An angle-dependent inverse-square term in three dimensions

(a) In polar coordinates in three dimensions, let K = −∇² + 4r² + V(θ)/r² with V = −cos θ − 16 cos²θ (ħ²/2m = 1). Decide whether K is bounded below, and if so enclose its lowest energy E₀.
(b) As in (a), with V = −6 cos θ − 16 cos²θ.
(c) As in (a), with V = −10 cos θ − 16 cos²θ.

Bounds are rounded outwards (lower ones down, upper ones up). Gaps and percentages come from the rounded numbers as printed.

(a) Let Λ be the lowest level of the angular operator H = L² + V. The radial problem has Λ/r², so by Hardy's inequality K is bounded below if Λ > −1/4, and not if Λ < −1/4. The ground state of H has no node, so work among functions of θ alone. The angular Laplacian is Δψ = ψ″ + ψ′ cot θ, with weight sin θ. With c = cos θ ∈ [−1, 1], V = −16c² − c.

For real W(θ), integrating ‖ψ′ + Wψ‖² by parts gives H = A†A + U, with A = d/dθ + W and U = V + div W − W², where div W = W′ + W cot θ. As A†A ≥ 0, Λ ≥ inf U, and a number lies under U if the difference can be written with no negative term. With W = ac sin θ, U = a²c⁴ + (−a² + 3a − 16)c² − c − a, and inf U is largest near a = 3.46. For W = (7c/2) sin θ,
  div W = 21c²/2 − 7/2 and W² = 49c²/4 − 49c⁴/4
  U = 49c⁴/4 − 71c²/4 − c − 7/2
  U + 54/5 = 49c⁴/4 − 71c²/4 − c + 73/10 = (49/4)(c² − 3/4)² + (5/8)(c − 4/5)² + 3/320 ≥ 0
so Λ ≥ −54/5 = −10.8.

Take ψ = 1 + 7c + 16c², so that ψ′ = (−32c − 7) sin θ. Averaging over the normalized measure, ⟨cⁿ⁺²⟩/⟨cⁿ⟩ = (n + 1)/(n + 3) and odd moments vanish, so ⟨c²⟩ = 1/3, ⟨c⁴⟩ = 1/5 and ⟨c⁶⟩ = 1/7. Then
  norm = ⟨256c⁴ + 224c³ + 81c² + 14c + 1⟩ = 256/5 + 27 + 1 = 396/5
  kinetic = ⟨−1024c⁴ − 448c³ + 975c² + 448c + 49⟩ = −1024/5 + 325 + 49 = 846/5
  potential = ⟨−4096c⁶ − 3840c⁵ − 1520c⁴ − 305c³ − 30c² − c⟩ = −4096/7 − 304 − 10 = −6294/7
and Λ ≤ (846/5 − 6294/7)/(396/5) = −2129/231 < −9.21.

So −10.80 ≤ Λ ≤ −9.21, a gap of 16% of Λ's distance from the Hardy limit (9.69). Numerically (uncertified) Λ ≈ −9.943. On the same scale the lower bound misses it by 8.8%, and the upper by 7.6%. As Λ < −1/4, K is unbounded below: shrinking a state sends its energy to −∞.

(b) With c = cos θ ∈ [−1, 1], V = −16c² − 6c.

With W = ac sin θ, U = a²c⁴ + (−a² + 3a − 16)c² − 6c − a, and inf U is largest near a = 3.81. For W = 4c sin θ,
  div W = 12c² − 4 and W² = 16c² − 16c⁴
  U = 16c⁴ − 20c² − 6c − 4
  U + 61/4 = 16c⁴ − 20c² − 6c + 45/4 = 16(c² − 3/4)² + 4(c − 3/4)² ≥ 0
so Λ ≥ −61/4 = −15.25.

Take ψ = 1 + 15c + 20c², so that ψ′ = (−40c − 15) sin θ. Averaging over the normalized measure, ⟨cⁿ⁺²⟩/⟨cⁿ⟩ = (n + 1)/(n + 3) and odd moments vanish, so ⟨c²⟩ = 1/3, ⟨c⁴⟩ = 1/5 and ⟨c⁶⟩ = 1/7. Then
  norm = ⟨400c⁴ + 600c³ + 265c² + 30c + 1⟩ = 80 + 265/3 + 1 = 508/3
  kinetic = ⟨−1600c⁴ − 1200c³ + 1375c² + 1200c + 225⟩ = −320 + 1375/3 + 225 = 1090/3
  potential = ⟨−6400c⁶ − 12000c⁵ − 7840c⁴ − 2070c³ − 196c² − 6c⟩ = −6400/7 − 1568 − 196/3 = −53500/21
and Λ ≤ (1090/3 − 53500/21)/(508/3) = −22935/1778 < −12.89.

So −15.25 ≤ Λ ≤ −12.89, a gap of 17% of Λ's distance from the Hardy limit (14.0). Numerically (uncertified) Λ ≈ −14.255. On the same scale the lower bound misses it by 7.1%, and the upper by 9.8%. As Λ < −1/4, K is unbounded below: shrinking a state sends its energy to −∞.

(c) With c = cos θ ∈ [−1, 1], V = −16c² − 10c.

With W = a sin θ, U = (a² − 16)c² + (2a − 10)c − a², and inf U is largest near a = 4.12. For W = (33/8) sin θ,
  div W = 33c/4 and W² = 1089/64 − 1089c²/64
  U = 65c²/64 − 7c/4 − 1089/64
  U + 1777/100 = 65c²/64 − 7c/4 + 1207/1600 = (65/64)(c − 56/65)² + 11/20800 ≥ 0
so Λ ≥ −1777/100 = −17.77.

Take ψ = 1 + 19c + 25c², so that ψ′ = (−50c − 19) sin θ. Averaging over the normalized measure, ⟨cⁿ⁺²⟩/⟨cⁿ⟩ = (n + 1)/(n + 3) and odd moments vanish, so ⟨c²⟩ = 1/3, ⟨c⁴⟩ = 1/5 and ⟨c⁶⟩ = 1/7. Then
  norm = ⟨625c⁴ + 950c³ + 411c² + 38c + 1⟩ = 125 + 137 + 1 = 263
  kinetic = ⟨−2500c⁴ − 1900c³ + 2139c² + 1900c + 361⟩ = −500 + 713 + 361 = 574
  potential = ⟨−10000c⁶ − 21450c⁵ − 16076c⁴ − 4718c³ − 396c² − 10c⟩ = −10000/7 − 16076/5 − 132 = −167152/35
and Λ ≤ (574 − 167152/35)/263 < −15.97.

So −17.77 ≤ Λ ≤ −15.97, a gap of 10% of Λ's distance from the Hardy limit (17.5). Numerically (uncertified) Λ ≈ −17.754. On the same scale the lower bound misses it by 0.091%, and the upper by 10%. As Λ < −1/4, K is unbounded below: shrinking a state sends its energy to −∞.